The lowest σ level of charges 5 and −2 at R = 0.56, by local energies

In atomic units and in the 3D continuum, one electron has h = −∇²/2 − 5/r₁ + 2/r₂, with the two centres fixed 0.56 apart. Bound its lowest energy E.

Final and intermediate bounds are rounded outwards (lower ones down, upper ones up), with their coefficients and those of P rounded in the safe direction. Gaps come from the printed bounds.

1. One centre. Dropping 2/r₂ leaves an atom: E ≥ −5²/2 = −12.5.

2. Separation. Put ξ = (r₁ + r₂)/0.56, η = (r₂ − r₁)/0.56, x = (1 − η)/2 and ψ = (ξ + c)^σ·e^(βη − pξ)P(x), with σ = 1.68/(2p) − 1. Then hψ/ψ + 2p²/0.56² = (GP/P − f)/(2r₁r₂), where y = 1/(ξ + c),
f = σ[2pc + σ + 1 − 2(p(c² − 1) + cσ)y + (σ − 1)(c² − 1)y²] and GP = x(1 − x)(4(p² − β²)P + 4βP′ − P″) + (1 − 2x)((2β − 3.92)P − P′).
By Barta's inequality, P > 0 and GP ≥ P·max f prove that h is at least −2p²/R², with R the distance between the centres. P comes from the power series, and a polynomial is nonnegative on [0, 1] if its coefficients' running sums are.
At p = 1.26, σ = 1.68/2.52 − 1 ≈ −0.33333, and c = 1.1 gives f ≤ −1.146 − 0.068y + 0.094y² ≤ −1.146 for 0 < y ≤ 1/2.1.
With β = 1.4, P = 1 has GP + 1.146P = 0.026 + 0.7504x + 1.4896x², with running sums 0.026, 0.7764, 2.266.
So E ≥ −2·1.26²/0.56² = −10.125.
At p = 1.209, σ = 1.68/2.418 − 1 ≈ −0.30521, and c = 1.11 gives f ≤ −1.0312 − 0.0355y + 0.0925y² ≤ −1.0272 for 0 < y ≤ 1/2.11.
With β = 1.2, P = 1 − 0.493x has GP + 1.0272P = 0.0002 + 0.0172744x + 0.738201068x² + 0.042754932x³, with running sums 0.0002, 0.0174744, 0.755675468, 0.7984304.
So E ≥ −2·1.209²/0.56² ≥ −9.3220.
At p = 1.199, σ = 1.68/2.398 − 1 ≈ −0.29942, and c = 1.104 gives f ≤ −1.0024 − 0.0408y + 0.0852y² ≤ −1.0024 for 0 < y ≤ 1/2.104.
With β = 1.2, P = 1 − 0.52x − 0.06x² has GP + 1.0024P = 0.0024 + 0.003556x + 0.02484192x² + 0.38918584x³ − 0.00057576x⁴, with running sums 0.0024, 0.005956, 0.03079792, 0.41998376, 0.419408.
So E ≥ −2·1.199²/0.56² ≥ −9.1684.
At p = 1.1954, σ = 1.68/2.3908 − 1 ≈ −0.29731, and c = 1.104 gives f ≤ −0.99363 − 0.03963y + 0.08440y² ≤ −0.99339 for 0 < y ≤ 1/2.104.
With β = 1, P = 1 − 0.927x + 0.213x² − 0.042x³ has GP + 0.99339P = 0.00039 + 0.00089211x + 0.00436528872x² + 0.1009917096x³ − 0.0948407832x⁴ + 0.07206883488x⁵, with running sums 0.00039, 0.00128211, 0.00564739872, 0.10663910832, 0.01179832512, 0.08386716.
So E ≥ −2·1.1954²/0.56² ≥ −9.1135.
At p = 1.1945, σ = 1.68/2.389 − 1 ≈ −0.29678, and c = 1.104 gives f ≤ −0.99143 − 0.03933y + 0.08422y² ≤ −0.99109 for 0 < y ≤ 1/2.104.
With β = 1, P = 1 − 0.929x + 0.209x² − 0.0459x³ + 0.0009x⁴ − 0.0012x⁵ has GP + 0.99109P = 0.00009 + 0.00027839x + 0.000175601x² + 0.000128267x³ + 0.0009118581x⁴ + 0.0100733148x⁵ + 0.0158066259x⁶ + 0.0020487852x⁷, with running sums 0.00009, 0.00036839, 0.000543991, 0.000672258, 0.0015841161, 0.0116574309, 0.0274640568, 0.029512842.
So E ≥ −2·1.1945²/0.56² ≥ −9.0997.

3. A trial state. Take e^(−1.3ξ)Y with Y = 1 + 2η + 1.3η². The volume element is (ξ² − η²)dξ dη. So for charges Z₁ and Z₂ and a decay rate w in ξ, ⟨h⟩ = 2⟨w²(ξ² − 1) + (1 − η²)Y′²/Y² − R(Z₁ + Z₂)ξ − R(Z₁ − Z₂)η⟩/(R²⟨ξ² − η²⟩), with separate averages over ξ and η. The weight e^(−2.6ξ) on ξ > 1 gives ⟨ξ⟩ = 18/13 and ⟨ξ²⟩ = 349/169. Also
Y² = 1 + 4η + 6.6η² + 5.2η³ + 1.69η⁴ and (1 − η²)Y′² = 4 + 10.4η + 2.76η² − 10.4η³ − 6.76η⁴.
The weight Y² has mean 3.538 on |η| < 1, and gives ⟨η⟩ = 3560/5307, ⟨η²⟩ = 19895/37149 and ⟨(1 − η²)Y′²/Y²⟩ = 1784/1769. So
⟨h⟩ ≈ 2(1.3²·1.06509 + 1.00848 − 1.68·1.38462 − 3.92·0.670812)/(0.56²(2.06509 − 0.535546)), and ⟨h⟩ ≤ −8.9531.

Result: −9.0997 ≤ E ≤ −8.9531. Relative to the trial state's total binding, 8.9531, the gaps are 39.6% (one centre), 13.1% (P of degree 0), 4.1% (P of degree 1), 2.4% (P of degree 2), 1.8% (P of degree 3) and 1.6% (P of degree 5). Numerical separation gives −9.0886 (uncertified), 0.0111 above the lower bound and 0.1355 below the upper. At p = 1.1945, the best functions of ξ and η would have max f ≈ −0.993182 and min GP/P ≈ −0.990548 (uncertified), where the proof has −0.99109 for both.
With the centres' own energy −10/0.56, the total lies between −26.9569 and −26.8102, at least 14.3102 below the separated limit −25/2.

Second case. One electron has h = −∇²/2 − 5/r₁ + 2/r₂, with the two centres fixed 0.85 apart.

1. One centre. As in the last case.

2. Separation. Put ξ = (r₁ + r₂)/0.85, η = (r₂ − r₁)/0.85, x = (1 − η)/2 and ψ = (ξ + c)^σ·e^(βη − pξ)P(x), with σ = 2.55/(2p) − 1. Then hψ/ψ + 2p²/0.85² = (GP/P − f)/(2r₁r₂), where y = 1/(ξ + c),
f = σ[2pc + σ + 1 − 2(p(c² − 1) + cσ)y + (σ − 1)(c² − 1)y²] and GP = x(1 − x)(4(p² − β²)P + 4βP′ − P″) + (1 − 2x)((2β − 5.95)P − P′).
At p = 1.99, σ = 2.55/3.98 − 1 ≈ −0.35930, and c = 1.1 gives f ≤ −1.803 + 0.017y + 0.103y² ≤ −1.771 for 0 < y ≤ 1/2.1.
With β = 2.1, P = 1 has GP + 1.771P = 0.021 + 1.7004x + 1.7996x², with running sums 0.021, 1.7214, 3.521.
So E ≥ −2·1.99²/0.85² ≥ −10.9623.
At p = 1.929, σ = 2.55/3.858 − 1 ≈ −0.33904, and c = 1.08 gives f ≤ −1.6367 − 0.0306y + 0.0756y² ≤ −1.6339 for 0 < y ≤ 1/2.08.
With β = 1.9, P = 1 − 0.52x has GP + 1.6339P = 0.0039 + 0.020536x + 1.04087072x² + 0.23096528x³, with running sums 0.0039, 0.024436, 1.06530672, 1.296272.
So E ≥ −2·1.929²/0.85² ≥ −10.3005.
At p = 1.922, σ = 2.55/3.844 − 1 ≈ −0.33663, and c = 1.08 gives f ≤ −1.6208 − 0.0294y + 0.0749y² ≤ −1.6176 for 0 < y ≤ 1/2.08.
With β = 2, P = 1 − 0.333x − 0.136x² has GP + 1.6176P = 0.0006 + 0.0010252x + 0.049650512x² + 1.404538192x³ − 0.166418304x⁴, with running sums 0.0006, 0.0016252, 0.051275712, 1.455813904, 1.2893956.
So E ≥ −2·1.922²/0.85² ≥ −10.2259.
At p = 1.9183, σ = 2.55/3.8366 − 1 ≈ −0.33535, and c = 1.078 gives f ≤ −1.60984 − 0.03392y + 0.07259y² ≤ −1.60935 for 0 < y ≤ 1/2.078.
With β = 1.7, P = 1 − 0.941x + 0.216x² − 0.056x³ has GP + 1.60935P = 0.00035 − 0.00014879x + 0.00153095404x² + 0.05781739092x³ − 0.00258388032x⁴ + 0.17693197536x⁵, with running sums 0.00035, 0.00020121, 0.00173216404, 0.05954955496, 0.05696567464, 0.23389765.
So E ≥ −2·1.9183²/0.85² ≥ −10.1866.

3. A trial state. Take e^(−2.04ξ)Y with Y = 1 + 2.5η + 4η² + 2.6η³. The weight e^(−4.08ξ) on ξ > 1 gives ⟨ξ⟩ = 127/102 and ⟨ξ²⟩ = 8377/5202. Also
Y² = 1 + 5η + 14.25η² + 25.2η³ + 29η⁴ + 20.8η⁵ + 6.76η⁶ and (1 − η²)Y′² = 6.25 + 40η + 96.75η² + 84.8η³ − 42.16η⁴ − 124.8η⁵ − 60.84η⁶.
The weight Y² has mean 8761/700 on |η| < 1, and gives ⟨η⟩ = 20324/26283, ⟨η²⟩ = 50887/78849 and ⟨(1 − η²)Y′²/Y²⟩ = 74818/43805. So
⟨h⟩ ≈ 2(2.04²·0.610342 + 1.707979 − 2.55·1.245098 − 5.95·0.7732755)/(0.85²(1.610342 − 0.6453728)), and ⟨h⟩ ≤ −10.1206.

Result: −10.1866 ≤ E ≤ −10.1206. Relative to the trial state's total binding, 10.1206, the gaps are 23.5% (one centre), 8.3% (P of degree 0), 1.8% (P of degree 1), 1.0% (P of degree 2) and 0.65% (P of degree 3). Numerical separation gives −10.1775 (uncertified). At p = 1.9183, the best functions of ξ and η would have max f ≈ −1.610760 and min GP/P ≈ −1.607657 (uncertified), where the proof has −1.60935 for both.
With the centres' own energy −10/0.85, the total lies between −21.9514 and −21.8853, at least 9.3853 below the separated limit −25/2.

Third case. One electron has h = −∇²/2 − 5/r₁ + 2/r₂, with the two centres fixed 1.2 apart.

1. One centre. As in the last case.

2. Separation. Put ξ = (r₁ + r₂)/1.2, η = (r₂ − r₁)/1.2, x = (1 − η)/2 and ψ = (ξ + c)^σ·e^(βη − pξ)P(x), with σ = 3.6/(2p) − 1. Then hψ/ψ + 2p²/1.2² = (GP/P − f)/(2r₁r₂), where y = 1/(ξ + c),
f = σ[2pc + σ + 1 − 2(p(c² − 1) + cσ)y + (σ − 1)(c² − 1)y²] and GP = x(1 − x)(4(p² − β²)P + 4βP′ − P″) + (1 − 2x)((2β − 8.4)P − P′).
At p = 2.83, σ = 3.6/5.66 − 1 ≈ −0.36396, and c = 1.1 gives f ≤ −2.497 + 0.142y + 0.105y² ≤ −2.405 for 0 < y ≤ 1/2.1.
With β = 3, P = 1 has GP + 2.405P = 0.005 + 0.8356x + 3.9644x², with running sums 0.005, 0.8406, 4.805.
So E ≥ −2·2.83²/1.2² ≥ −11.1235.
At p = 2.802, σ = 3.6/5.604 − 1 ≈ −0.35760, and c = 1.06 gives f ≤ −2.3539 − 0.0234y + 0.0601y² ≤ −2.3510 for 0 < y ≤ 1/2.06.
With β = 3.3, P = 1 + 0.55x has GP + 2.3510P = 0.001 + 0.107866x + 0.1898328x² + 6.6853512x³, with running sums 0.001, 0.108866, 0.2986988, 6.98405.
So E ≥ −2·2.802²/1.2² ≥ −10.9045.
At p = 2.796, σ = 3.6/5.592 − 1 ≈ −0.35622, and c = 1.06 gives f ≤ −2.3408 − 0.0228y + 0.0598y² ≤ −2.3377 for 0 < y ≤ 1/2.06.
With β = 2.8, P = 1 − 0.463x − 0.097x² has GP + 2.3377P = 0.0007 + 0.0009089x + 0.013834268x² + 1.596829824x³ − 0.008684992x⁴, with running sums 0.0007, 0.0016089, 0.015443168, 1.612272992, 1.603588.
So E ≥ −2·2.796²/1.2² = −10.8578.

3. A trial state. Take e^(−2.94ξ)Y with Y = 1 + 2.6η + 5η² + 8η³ + 5η⁴. The weight e^(−5.88ξ) on ξ > 1 gives ⟨ξ⟩ = 172/147 and ⟨ξ²⟩ = 30209/21609. Also
Y² = 1 + 5.2η + 16.76η² + 42η³ + 76.6η⁴ + 106η⁵ + 114η⁶ + 80η⁷ + 25η⁸ and (1 − η²)Y′² = 6.76 + 52η + 218.04η² + 532η³ + 751.2η⁴ + 376η⁵ − 576η⁶ − 960η⁷ − 400η⁸.
The weight Y² has mean 64528/1575 on |η| < 1, and gives ⟨η⟩ = 26905/32264, ⟨η²⟩ ≈ 0.7216859 and ⟨(1 − η²)Y′²/Y²⟩ = 81073/32264. So
⟨h⟩ ≈ 2(2.94²·0.397982 + 2.512801 − 3.6·1.170068 − 8.4·0.8339016)/(1.2²(1.397982 − 0.7216859)), and ⟨h⟩ ≤ −10.8109.

Result: −10.8578 ≤ E ≤ −10.8109. Relative to the trial state's total binding, 10.8109, the gaps are 15.6% (one centre), 2.9% (P of degree 0), 0.87% (P of degree 1) and 0.43% (P of degree 2). Numerical separation gives −10.8407 (uncertified). At p = 2.796, the best functions of ξ and η would have max f ≈ −2.33894 and min GP/P ≈ −2.33070 (uncertified), where the proof has −2.3377 for both.
With the centres' own energy −10/1.2, the total lies between −19.1912 and −19.1442, at least 6.6442 below the separated limit −25/2.